Temple and Schur bounds for Fe₃ as a sulfide-bridged triangle

All 3 sites are Fe³⁺ (s = 5/2). H = Σ J Sᵢ·Sⱼ over 3 bonds (model values, cm⁻¹):
J = 230 on 1–2
J = 200 on 2–3
J = 150 on 1–3
Bound E(S), the lowest energy of total spin S, and find the ground state's spin.

Bounds are rounded outwards (lower ones down, upper ones up), and the squared elements w and the terms of Schur's sum are rounded up. Errors and differences come from the printed numbers.

With S(…) summing spins, H is H₀ = 150 S₁·S₃ + 200 S(1,3)·S₂ plus V = 30 S₁·S₂. If S(1,3) has spin a, H₀ has Kambe's levels ε = −25 a(a+1) + 100 S(S+1) − 2187.5. Also 30 S₁·S₂ ≥ −30×(5/2)×(5/2 + 1) = −262.5.

By Weyl, a sector's nth level is at least its nth ε − 262.5; ρ is this bound for n = 2. Its first Kambe state has ⟨H⟩ = η ≥ E, where each bond of V adds J × projection factors × the dot product of the groups it joins. V's squared elements w to other states follow from 6j symbols, and only nonzero ones are listed. Temple gives E ≥ η − Σw/(ρ − η) if η < ρ. The Schur complement gives E ≥ L if L < ρ and Σ w/(ε − 262.5 − L) ≤ η − L.

S = 3/2, 4 multiplets: a = 4 at ε = −2312.5, 3 at −2112.5, 2 at −1962.5, 1 at −1862.5.
  η = −2312.5 + 30×(1/2)×(−25/2) = −2500, and ρ = −2375.
  To a = 3 at −2112.5: w = 30²×75/28 < 2410.8
  Temple: E ≥ −2500 − 2410.8/125 ≥ −2519.29.
  Schur: L = −2516.98 works, as 2410.8/141.98 ≤ 16.9799 ≤ 16.98.

S = 1/2, 2 multiplets: a = 3 at ε = −2412.5, 2 at −2262.5.
  η = −2412.5 + 30×(1/2)×(−10) = −2562.5, and ρ = −2525.
  To a = 2 at −2262.5: w = 30²×27/16 < 1519
  Temple: E ≥ −2562.5 − 1519/37.5 ≥ −2603.01.
  Schur: L = −2587 works, as 1519/62 ≤ 24.5 ≤ 24.5.

Diagonalization certifies −2509.3774 ≤ E(3/2) ≤ −2509.3773. Errors from that upper end, relative to η − E ≈ −2500 + 2509.3773 = 9.3773, with Schur and Ritz keeping the lowest Kambe states exactly:
  Weyl: ≥ −2575 (700%)
  Temple: ≥ −2519.29 (106%)
  1 state: ≥ −2516.98 (81%), ≤ −2500 (100%)
  2 states: ≥ −2509.64 (2.8%), ≤ −2508.96 (4.5%)
  3 states: ≥ −2509.3841 (0.073%), ≤ −2509.365 (0.13%)
Second-order perturbation theory, −2500 − 2410.8/200 ≈ −2512.05, is too low by 29% of η − E.

For other spins Weyl gives E(5/2) ≥ −2325 from a = 5, E(7/2) ≥ −1625 from a = 5, E(9/2) ≥ −725 from a = 5, and no less for the rest. So S = 1/2 is lowest, by between −2509.3774 + 2562.5 = 53.1226 and −2509.3773 + 2587 = 77.6227 cm⁻¹.